Cutting a 12-site piece of the triangular lattice into fragments: lower bounds in the attractive Hubbard model

The sites, with one orbital each, lie on a triangular grid:

 1   2   3   4
   5       6   7   8
 9  10  11  12

The 18 nearest-neighbour bonds are 1–2–3–4, 6–7–8, 9–10–11–12, 1–5, 2–5, 3–6, 4–6, 4–7, 5–9, 5–10, 6–11, 6–12 and 7–12. The Hamiltonian is H = −t Σ hᵢⱼ + U Σ nᵢ↑nᵢ↓, where hᵢⱼ = Σσ (c†ᵢσ cⱼσ + h.c.) hops along a bond. Here t = −1 and U = −6, so energies are in units of |t|.

We bound E₀, the lowest energy of this finite lattice model with 10 electrons, using interacting pieces of at most six sites.

Bounds are rounded outwards (lower ones down, upper ones up, after a tiny safety margin that can shift even round values). Gaps and percentages come from the printed numbers.

From above, the best determinant found gives −34.483 and a Lanczos vector of spin 0 over 627,264 determinants gives E₀ ≤ −36.224, with a hopping energy of −11.1. For a lower bound, put xᵢ = nᵢ − 1 and qᵢ = xᵢ²/2. Since Σxᵢ = −2, the on-site terms equal −6Σqᵢ + 6, and any multiple μ(Σxᵢ + 2) can be subtracted. If H is cut into pieces, E₀ is at least the sum of their lowest eigenvalues, each taken over all electron numbers N and spins S (Anderson's bound).

Start with the bonds. Each term is shared equally among those of the 18 pieces that contain it. Here μ = −1.2, which leaves a constant of 8.4. Like pieces share a row.

piece | how many | N, S | energy ≥
h₁₂ − 3q₁ − 2q₂ + 0.6x₁ + 0.4x₂ | 2 | 2, 0 | −3.636
h₁₅ − 3q₁ − 1.5q₅ + 0.6x₁ + 0.3x₅ | 2 | 2, 0 | −3.475
h₂₃ − 2(q₂ + q₃) + 0.4(x₂ + x₃) | 4 | 2, 0 | −3.237
h₂₅ − 2q₂ − 1.5q₅ + 0.4x₂ + 0.3x₅ | 4 | 2, 0 | −3.064
h₃₆ − 2q₃ − 1.2q₆ + 0.4x₃ + 0.24x₆ | 4 | 2, 0 | −2.967
h₆₇ − 1.2q₆ − 1.5q₇ + 0.24x₆ + 0.3x₇ | 1 | 2, 0 | −2.788
h₇₈ − 1.5q₇ − 6q₈ + 0.3x₇ + 1.2x₈ | 1 | 0, 0 | −5.251

So E₀ ≥ 8.4 − 2×3.636 − 2×3.475 − 4×3.237 − 4×3.064 − 4×2.967 − 2.788 − 5.251 = −50.933. The pieces' ground states disagree: ⟨q₇⟩ is 0.330 in {6, 7} but 0.500 in {7, 8} (the symmetry-averaged trial state has 0.414). Moving a little of a term to the piece where it contributes the higher energy raises the sum.

The next table tunes the shares, then adds a free-electron piece that spans the whole graph (its minimum is −Σ|one-electron levels|), and then lets overlapping pieces trade terms Sᵢ·Sⱼ, xᵢxⱼ and longer hops that cancel in the sum. Each entry has its own tuned μ. A piece that lies inside a larger one is dropped.

pieces | how many | sites in each | equal | tuned | free piece | trades | gap/hopping energy | seconds
bonds | 18 | 2 | −50.87 | −50.07 | −43.44 | −43.44 | 65% | 1.2
stars (a site and its neighbours) | 7 | 4–6 | −38.77 | −37.26 | −37.26 | −37.15 | 8.3% | 5.7
connected triples | 30 | 3 | −44.32 | −39.94 | −39.86 | −39.64 | 31% | 3.8
connected sets of four | 47 | 4 | −42.31 | −38.06 | −38.06 | −37.81 | 14% | 24

For the stars, the three steps remove 59%, 0% and 4% of the equal shares' gap.

Here is a whole certificate on the stars, with the shares from the column “tuned” rounded. Here μ = −0.42, which leaves a constant of 6.84. Copies are images under the symmetry (1↔9, 2↔10, 3↔11, 4↔12). A piece's slack is its mean in the symmetry-averaged trial state less its bound.

piece | copies | N, S | energy ≥ | slack
0.68h₁₂ + 0.35h₁₅ + 0.45h₂₃ + 0.5h₂₅ − 3.11q₁ − 4.97q₂ − 0.35q₃ − 0.19q₅ + 0.24x₁ + 0.29x₂ + 0.06x₃ + 0.11x₅ | 2 | 4, 0 | −5.255 | 0.120
0.32(h₁₂ + h₉,₁₀) + 0.65(h₁₅ + h₅₉) + 0.5(h₂₅ + h₅,₁₀) − 2.89(q₁ + q₉) − 0.15(q₂ + q₁₀) − 5.62q₅ + 0.18(x₁ + x₉) + 0.1(x₂ + x₁₀) + 0.2x₅ | 1 | 4, 0 | −7.094 | 0.100
0.55h₂₃ + 0.4h₃₄ + 0.36h₃₆ + 0.03h₄₆ − 0.88q₂ − 4.98q₃ − 0.34q₄ + 0.05q₆ + 0.03x₂ + 0.17x₃ + 0.04x₄ + 0.02x₆ | 2 | 2, 0 | −3.733 | 0.182
0.6(h₃₄ + h₁₁,₁₂) + 0.64(h₃₆ + h₆,₁₁) + 0.94(h₄₆ + h₆,₁₂) + 0.73(h₄₇ + h₇,₁₂) + 0.84h₆₇ − 0.67(q₃ + q₁₁) − 5.36(q₄ + q₁₂) − 6.14q₆ − 2.79q₇ + 0.19(x₃ + x₁₁) + 0.38(x₄ + x₁₂) + 0.36x₆ + 0.15x₇ | 1 | 4, 0 | −13.161 | 0.259
0.03(h₄₆ + h₆,₁₂) + 0.27(h₄₇ + h₇,₁₂) + 0.16h₆₇ + h₇₈ − 0.3(q₄ + q₁₂) + 0.04q₆ − 3.21q₇ − 6q₈ + 0.02x₆ + 0.27x₇ + 0.42x₈ | 1 | 3, 1/2 | −5.901 | 0.104

So E₀ ≥ 6.84 − 2×5.255 − 7.094 − 2×3.733 − 13.161 − 5.901 = −37.292. The slacks of all copies add up to 1.067, which is this certificate's gap up to rounding, and 34% of that lies in the piece on {2, 3, 4, 6} and its image. The best entry in the table of all the cuts gives −37.15 ≤ E₀ ≤ −36.224.